A particle in a convex octagon

The vertices are A(0, 0), B(3, 0), C(10, 1), D(10, 5), E(9, 6), F(6, 7), G(2, 5) and H(1, 3). Bound the lowest eigenvalue λ of the continuum −∇² with hard walls.

Bounds are rounded outwards (lower ones down, upper ones up), and mean energies are rounded up. Gaps and errors come from the printed bounds.

Each side has a linear function d that vanishes on it, and a point's distance from it is d/|∇d|.

side | function | length | value at (6, 4) | length/distance
AB | d₁ = y | 3 | 4 | 3/4
BC | d₂ = 7y + 3 − x | 5√2 | 25 | 2
CD | d₃ = 10 − x | 4 | 4 | 1
DE | d₄ = 15 − x − y | √2 | 5 | 2/5
EF | d₅ = 27 − x − 3y | √10 | 9 | 10/9
FG | d₆ = x + 8 − 2y | 2√5 | 6 | 5/3
GH | d₇ = 2x + 1 − y | √5 | 9 | 5/9
HA | d₈ = 3x − y | √10 | 14 | 5/7

The area is S = 51, the perimeter P = 28.518, and the last column adds up to Q = 8.1976. As d₂ + d₅ + 2d₆ = 46, the inradius is R ≤ 46/(5√2 + √10 + 2√5) ≤ 3.129. With j = 2.4048255… the first zero of J₀, the classical inequalities for convex regions give:

name | inequality | bound
Hersch | λ ≥ (π/2R)² | 0.2520
Makai | λ ≥ (πP/4S)² | 0.1928
Faber–Krahn | λ ≥ πj²/S | 0.3562
Pólya–Szegő | λ ≤ j²Q/2S | 0.4648
Pólya | λ ≤ (πP/2S)² | 0.7716

Next, |∇ψ|² = (∂yψ)² + (∂xψ)². The longest chords in these directions are (46/7)×(0, 1) (between F and (6, 3/7)) and (29/3)×(1, 0) (between C and (1/3, 1)). On a chord t×v, the squared derivative along v costs at least π²/t², so λ ≥ π²(49/2116 + 9/841) ≥ 0.3341.

Barta's bound is the infimum of −∇²φ/φ for a positive φ. With φ = d₁^0.2 d₂^0.8 d₃^0.9 d₅^0.6 d₆^0.5 d₇^0.1 d₈^0.7 that ratio is

0.16/d₁² + 8/d₂² + 0.09/d₃² + 2.4/d₅² + 1.25/d₆² + 0.45/d₇² + 2.1/d₈² − 2.24/(d₁d₂) + 0.72/(d₁d₅) + 0.4/(d₁d₆) + 0.04/(d₁d₇) + 0.28/(d₁d₈) − 1.44/(d₂d₃) + 19.2/(d₂d₅) + 12/(d₂d₆) + 1.44/(d₂d₇) + 11.2/(d₂d₈) − 1.08/(d₃d₅) + 0.9/(d₃d₆) + 0.36/(d₃d₇) + 3.78/(d₃d₈) − 3/(d₅d₆) − 0.12/(d₅d₇) − 0.4/(d₆d₇) − 3.5/(d₆d₈) − 0.98/(d₇d₈).

Exact Bernstein coefficients on 19 triangles show it to be at least 0.289. At (5.9, 3.9), where d = (3.9, 24.4, 4.1, 5.2, 9.4, 6.1, 8.9, 13.8), it is 0.2898. This bound is below Faber–Krahn's.

Crouzeix–Raviart elements prove λ₂ ≥ 0.802, so Temple's bound is mean − variance/(0.802 − mean). The trial states are d₁d₂d₃d₄d₅d₆d₇d₈ times a polynomial. The mean energy and variance below belong to the polynomial that is best for Temple, and Rayleigh's upper bound has its own.

degree | terms | mean | variance | Temple | Rayleigh | gap/Rayleigh | time
0 | 1 | 0.5081 | 0.265 | no bound | 0.5081 | – | 8 ms
1 | 3 | 0.4969 | 0.191 | no bound | 0.4812 | – | 10 ms
2 | 6 | 0.4647 | 0.140786 | 0.0473 | 0.4392 | 89% | 10 ms
4 | 15 | 0.46044 | 0.10016 | 0.1671 | 0.4231 | 61% | 20 ms
6 | 28 | 0.4568 | 0.0757 | 0.2375 | 0.4179 | 43% | 30 ms
8 | 45 | 0.4546 | 0.06015 | 0.2814 | 0.4159 | 32% | 50 ms

Lehmann–Goerisch with 1151 quintic finite-element functions gives 0.4138600 ≤ λ ≤ 0.4138608. Measured from the latter, Temple's error at degree 8 is about 65 times Rayleigh's. At H, with 171.9°, ψ grows as r^1.05, but these polynomials as r².